Moment hierarchy for the spin-1 Heisenberg model on the doubly decorated body-centred cubic lattice, J = (−1, 1)

Spins 1 sit on the infinite body-centred cubic lattice with two extra sites in a row on every bond. Its 3D cell has nine sites (A, B1 to B8), and B4(−1,−1,−1) is B4 shifted by (−1,−1,−1) cells. Each cell's twelve bonds form two symmetry classes:
class 1, J₁ = −1: A–B1, A–B2, A–B3, A–B4, A–B5, A–B6, A–B7, A–B8 (making eight-arm stars)
class 2, J₂ = 1: B1–B4(−1,−1,−1), B2–B3(1,0,0), B5–B8(0,1,0), B6–B7(0,0,−1) (making dimers)
H = Σ J Sᵢ·Sⱼ counts each bond once, with ħ = 1. Bound the ground-state energy per site, e.

Bounds and proved ranges are rounded outwards (lower ends down, upper ends up). Gaps and percentages come from the printed numbers.

Let c₁, c₂ be the means of ⟨S·S⟩ over each class. Then e = −(8/9)c₁ + (4/9)c₂. Adding angular momenta shows −c₁ ≥ −1 on a bond and c₂ ≥ −2 on a bond. Multiplying by 8/9 and 4/9 and summing gives e ≥ −1.7778.

Any state bounds e from above. These repeat a unit along the given cell vectors, perhaps with commuting or disjoint gates on top, so that interval arithmetic can evaluate them on the infinite lattice.
optimized unit | repeated by | e ≤
18 unentangled spins | (1,1,0) (1,0,1) (0,1,1) | −1.3333
18 spins with 24 commuting gates exp(−iθSᶻSᶻ), one a bond, in local axes | (1,1,0) (1,0,1) (0,1,1) | −1.4680
two 9-site clusters | (1,1,0) (1,0,1) (0,1,1) | −1.4825
two 9-site clusters joined by two 3-site gates | (1,1,0) (1,0,1) (0,1,1) | −1.4850

The matrix ⟨P†Q⟩ over any list of operators is positive semidefinite in every state. A ground state averaged over symmetries keeps its energy, so entries can be equated under translations and 48 point operations, and many vanish or coincide by spin symmetries and time reversal. Optimizing over the remaining entries, or moments, is a semidefinite program, whose dual certificate is verified in interval arithmetic. Lists are centred on A and B1, with 1 included, and reach is the sum of an operator's sites' distances from the centre, in bonds. For example, with A, B1, B2 as sites 0 to 2, the matrix's real part, summed over components, includes
P \ Q | S₀ | S₁ | S₂ | iS₀×S₁ | iS₀×S₂
S₀ | 2 | c₁ | c₁ | −c₁ | −c₁
S₁ | c₁ | 2 | ⟨S₁·S₂⟩ | c₁ | 0
S₂ | c₁ | ⟨S₁·S₂⟩ | 2 | 0 | c₁
iS₀×S₁ | −c₁ | c₁ | 0 | 4 − c₁ − ⟨(S₀·S₁)²⟩ | 2⟨S₁·S₂⟩ − Re⟨(S₀·S₁)(S₀·S₂)⟩
iS₀×S₂ | −c₁ | 0 | c₁ | 2⟨S₁·S₂⟩ − Re⟨(S₀·S₁)(S₀·S₂)⟩ | 4 − c₁ − ⟨(S₀·S₂)²⟩

rung | operators added (how many at each centre) | moments | e ≥ | relative gap to −1.4850 | uncertified c₁, c₂ | seconds
1 | Sᵢ to reach 1 (9+3) | 6 | −2.6667 | 80% | 2.00, −2.00 | <0.1
2 | Sᵢ to reach 4 (81+39) | 83 | −2.6667 | 80% | 2.00, −2.00 | <0.1
3 | Sᵢ·Sⱼ on bonds to reach 7 (80+38) | 179 | −2.6667 | 80% | 2.00, −2.00 | 0.1
4 | Sᵢ×Sⱼ on bonds to reach 5 (24+24) | 255 | −1.5425 | 3.9% | 0.91, −1.65 | 0.2
5 | rank-2 SᵢSⱼ on bonds to reach 5 (24+24) | 255 | −1.5425 | 3.9% | 0.91, −1.65 | 0.2
6 | products of spins two steps apart to reach 4 (132+132) | 871 | −1.5193 | 2.3% | 0.90, −1.62 | 0.9
7 | three-spin products to reach 5 (144+120) | 1399 | −1.5098 | 1.7% | 0.90, −1.60 | 3
8 | Sᵢ to reach 6 (163+181); Sᵢ·Sⱼ on bonds to reach 11 (192+192); Sᵢ×Sⱼ on bonds to reach 9 (136+94); rank-2 SᵢSⱼ on bonds to reach 9 (136+94); products of spins two steps apart to reach 6 (300+237) | 4070 | −1.5046 | 1.3% | 0.90, −1.59 | 40
Rank 2 is the symmetric traceless part of the tensor product, and pairs two steps apart get all three products. Three-spin products live on connected triples, as Sᵢ(Sⱼ·Sₖ) and Sᵢ·(Sⱼ×Sₖ). The levels of a bond require −c₁ ≥ −1, but rungs 1, 2 and 3 have −2.00, −2.00 and −2.00. Rung 4 has −0.91.

Starting from rung 7's −1.5098, each group of operators is either dropped or extended by one shell, and the extensions' gains were used to choose rung 8:
operators | e ≥ if dropped | next reach (how many) | moments | e ≥ if extended
Sᵢ | −1.5300 | 5 (137+95) | 1592 | −1.5083
Sᵢ·Sⱼ on bonds | −1.5139 | 9 (136+94) | 1577 | −1.5098
Sᵢ×Sⱼ on bonds | −1.5283 | 7 (80+38) | 1639 | −1.5085
rank-2 SᵢSⱼ on bonds | −1.5098 | 7 (80+38) | 1639 | −1.5098
products of spins two steps apart | −1.5198 | 6 (300+237) | 2200 | −1.5086
three-spin products | −1.5193 | 6 (176+176) | 2336 | −1.5091
Dropping Sᵢ costs most, 0.0202 or 81% of that rung's gap. Of the extensions that were run, that of Sᵢ gains most, 0.0015 or 6.0% of that rung's gap.

Rung 8 raises the −1.7778 worked out above to −1.5046, with a separate certificate that isn't printed. So −1.5046 ≤ e ≤ −1.4850, which is 0.1517 to 0.1713 below the unentangled state's −1.3333. Quantum Monte Carlo on 576 sites at temperature 1/20 gives an uncertified −1.4925 ± 0.0002, 62% of the way from the lower bound to the upper. Minimizing and maximizing a mean under rung 7 and e ≤ −1.4850 bounds it too.
symmetry-averaged mean | rung 8, uncertified | best trial state | proved range
c₁ | 0.895 | 0.894 | 0.793 to 0.964
c₂ | −1.595 | −1.554 | −1.755 to −1.413
S·S on A–B2(−1,0,0) (2 steps) | −0.977 | not run | −1.081 to −0.859
S·S on A–A(1,0,0) (3 steps) | −1.050 | not run | −1.238 to −0.737
S·S on A–B1(1,0,0) (4 steps) | −0.893 | not run | −1.082 to −0.525
S·S on A–B1(−1,0,0) (4 steps) | −0.893 | not run | −1.091 to −0.583

At other values of the spin S, rung 7 and a state with commuting gates, its repeating unit and angles chosen afresh for each row, give these bounds, beside the rung's uncertified means, all divided by S²:
S | e/S² ≥ | e/S² ≤ | relative gap | c₁ | c₂ | S·S on A–B2(−1,0,0)
1/2 | −1.7889 | −1.7073 | 4.8% | 0.72 | −2.58 | −0.91
3/2 | −1.4409 | −1.4170 | 1.7% | 0.94 | −1.36 | −1.00
2 | −1.4105 | −1.3941 | 1.2% | 0.96 | −1.26 | −1.00
5/2 | −1.3935 | −1.3810 | 0.91% | 0.97 | −1.20 | −1.00
3 | −1.3827 | −1.3726 | 0.74% | 0.97 | −1.17 | −1.00